The order of the low levels of BeLi⁵⁺ at R = 0.25 bohr

Two electrons move in the continuum around fixed nuclei: Be and Li are a distance R apart, where R = 0.25. In atomic units Ĥ = h₁ + h₂ + 1/r₁₂, with h = −∇²/2 − 4/r_Be − 3/r_Li. Energies omit the nuclear repulsion, 12/0.25 = 48. The point group is C∞v, of whose rotations about the z axis only multiples of 45° are used to sort the states. Levels are numbered 1¹Σ⁺, 2¹Σ⁺, … in each sector. How much of their order can be proved?

Bounds are rounded outwards (lower ones down, upper ones up). Gaps come from the printed numbers.

The states of h below −1.28 are counted by the eigenvalues above 1 of its Birman–Schwinger kernel. Expanding that in 1300 Sturmians, with a bound on the rest, shows that eigenvalue number 31 is at most 0.894, so there are only 30: 10×σ + 6×π + 3×δ + φ. Gaussian orbitals |i⟩ approximate those, and 5×σ + 3×π + δ more allow for correlation. Bounds on their residuals prove h ≥ Σ eᵢ|i⟩⟨i| − 1.28(1 − P), where P projects on all 43. These are the main ones used below, with their radius about the centre of charge, their mean inverse distance from each kind of centre (which shows where they sit) and their e:

orbital | √⟨r²⟩ | ⟨1/r_Be⟩ | ⟨1/r_Li⟩ | e
1σ | 0.319 | 4.77 | 4.27 | −18.680
2σ | 0.709 | 2.05 | 2.12 | −6.729
1π | 0.819 | 1.63 | 1.61 | −5.877
3σ | 1.06 | 1.43 | 1.36 | −5.320
4σ | 1.8 | 0.86 | 0.87 | −2.887
5σ | 1.6 | 0.79 | 0.79 | −2.750
2π | 1.6 | 0.78 | 0.79 | −2.735
1δ | 1.6 | 0.76 | 0.76 | −2.698
3π | 2.0 | 0.74 | 0.74 | −2.649
6σ | 2.3 | 0.68 | 0.66 | −2.476

Without repulsion a configuration has its bare energy, the sum of its e. A state with an electron outside P is only known to lie above −18.680 − 1.28 = −19.960, a ceiling on every bound from these orbitals. Bazley's projection restores part of the repulsion: by Cauchy–Schwarz, 1/r₁₂ is at least the operator that is (Q r₁₂ Q)⁻¹ on a set Q of configurations and 0 elsewhere, so that replacement lowers every level. Here Q holds all 1849 products, and the true Ĥ in the same space gives upper bounds (120 s). Each gap is relative to the level's distance below the one-electron ion at −18.676.

level | leading configuration (uncertified) | its bare energy | lower | upper | gap
1¹Σ⁺ | (1σ)² 99% | −18.680 − 18.680 = −37.360 | −34.370 | −34.177 | 1.2%
1³Σ⁺ | 1σ 2σ 98% | −18.680 − 6.729 = −25.409 | −23.897 | −23.872 | 0.48%
2¹Σ⁺ | 1σ 2σ 96% | −18.680 − 6.729 = −25.409 | −23.569 | −23.480 | 1.9%
1³Π | 1σ 1π 98% | −18.680 − 5.877 = −24.557 | −23.197 | −23.177 | 0.44%
1¹Π | 1σ 1π 96% | −18.680 − 5.877 = −24.557 | −23.023 | −22.970 | 1.2%
2³Σ⁺ | 1σ 3σ 98% | −18.680 − 5.320 = −24.000 | −22.921 | −22.908 | 0.31%
3¹Σ⁺ | 1σ 3σ 96% | −18.680 − 5.320 = −24.000 | −22.755 | −22.710 | 1.1%
3³Σ⁺ | 1σ 4σ 95% | −18.680 − 2.887 = −21.567 | −20.870 | −20.850 | 0.92%
4¹Σ⁺ | 1σ 4σ 90% | −18.680 − 2.887 = −21.567 | −20.802 | −20.759 | 2.1%
4³Σ⁺ | 1σ 5σ 95% | −18.680 − 2.750 = −21.430 | −20.715 | −20.684 | 1.5%
5¹Σ⁺ | 1σ 5σ 95% | −18.680 − 2.750 = −21.430 | −20.712 | −20.680 | 1.6%
2³Π | 1σ 2π 93% | −18.680 − 2.735 = −21.415 | −20.705 | −20.677 | 1.4%
2¹Π | 1σ 2π 95% | −18.680 − 2.735 = −21.415 | −20.703 | −20.672 | 1.6%
3³Π | 1σ 3π 92% | −18.680 − 2.649 = −21.329 | −20.683 | −20.667 | 0.80%
1³Δ | 1σ 1δ 96% | −18.680 − 2.698 = −21.378 | −20.681 | −20.654 | 1.4%
1¹Δ | 1σ 1δ 95% | −18.680 − 2.698 = −21.378 | −20.679 | −20.651 | 1.4%
3¹Π | 1σ 3π 91% | −18.680 − 2.649 = −21.329 | −20.640 | −20.611 | 1.5%
5³Σ⁺ | 1σ 6σ 95% | −18.680 − 2.476 = −21.156 | −20.599 | −20.584 | 0.79%

The same calculation puts every other level at −20.555 or above, so exactly 5·1 + 4·2 + 5·3 + 4·6 = 52 states lie lower, counting each level's spin and spatial degeneracy. The proved order is 1¹Σ⁺ < 1³Σ⁺ < 2¹Σ⁺ < 1³Π < 1¹Π < 2³Σ⁺ < 3¹Σ⁺ < 3³Σ⁺ < 4¹Σ⁺ < {4³Σ⁺, 5¹Σ⁺, 2³Π, 2¹Π, 3³Π, 1³Δ, 1¹Δ} < 3¹Π < 5³Σ⁺, with chains of overlapping enclosures in braces. Within braces, 4³Σ⁺ lies below 3³Π, 1³Δ and 1¹Δ; 5¹Σ⁺ lies below 1¹Δ.

Separate Temple–Lehmann bounds with correlated Gaussians narrow 1¹Σ⁺ to [−34.18584986, −34.18584001], 1³Σ⁺ to [−23.876004, −23.875066], 2¹Σ⁺ to [−23.48763, −23.48715], 1³Π to [−23.180142, −23.179685] and 3¹Σ⁺ to [−22.71453, −22.71417].

Where one configuration makes up at least half of both a triplet and a singlet of the same symmetry, the best of these enclosures test Hund's rule. The means are those of the pure configuration in each spin:

configuration | levels | ⟨r₁₂⟩ | ⟨1/r₁₂⟩ | singlet − triplet | lower level
1σ 2σ | 1³Σ⁺, 2¹Σ⁺ | 0.756, 0.657 | 1.58, 2.11 | [0.387436, 0.388854] | triplet
1σ 1π | 1³Π, 1¹Π | 0.837, 0.772 | 1.43, 1.72 | [0.156685, 0.210142] | triplet
1σ 3σ | 2³Σ⁺, 3¹Σ⁺ | 1.04, 1.02 | 1.13, 1.37 | [0.19347, 0.20683] | triplet
1σ 4σ | 3³Σ⁺, 4¹Σ⁺ | 1.71, 1.70 | 0.746, 0.853 | [0.048, 0.111] | triplet
1σ 5σ | 4³Σ⁺, 5¹Σ⁺ | 1.51, 1.51 | 0.784, 0.794 | [−0.028, 0.035] | undecided
1σ 2π | 2³Π, 2¹Π | 1.52, 1.52 | 0.777, 0.786 | [−0.026, 0.033] | undecided
1σ 3π | 3³Π, 3¹Π | 1.87, 1.86 | 0.689, 0.760 | [0.027, 0.072] | triplet
1σ 1δ | 1³Δ, 1¹Δ | 1.54, 1.54 | 0.761, 0.768 | [−0.025, 0.030] | undecided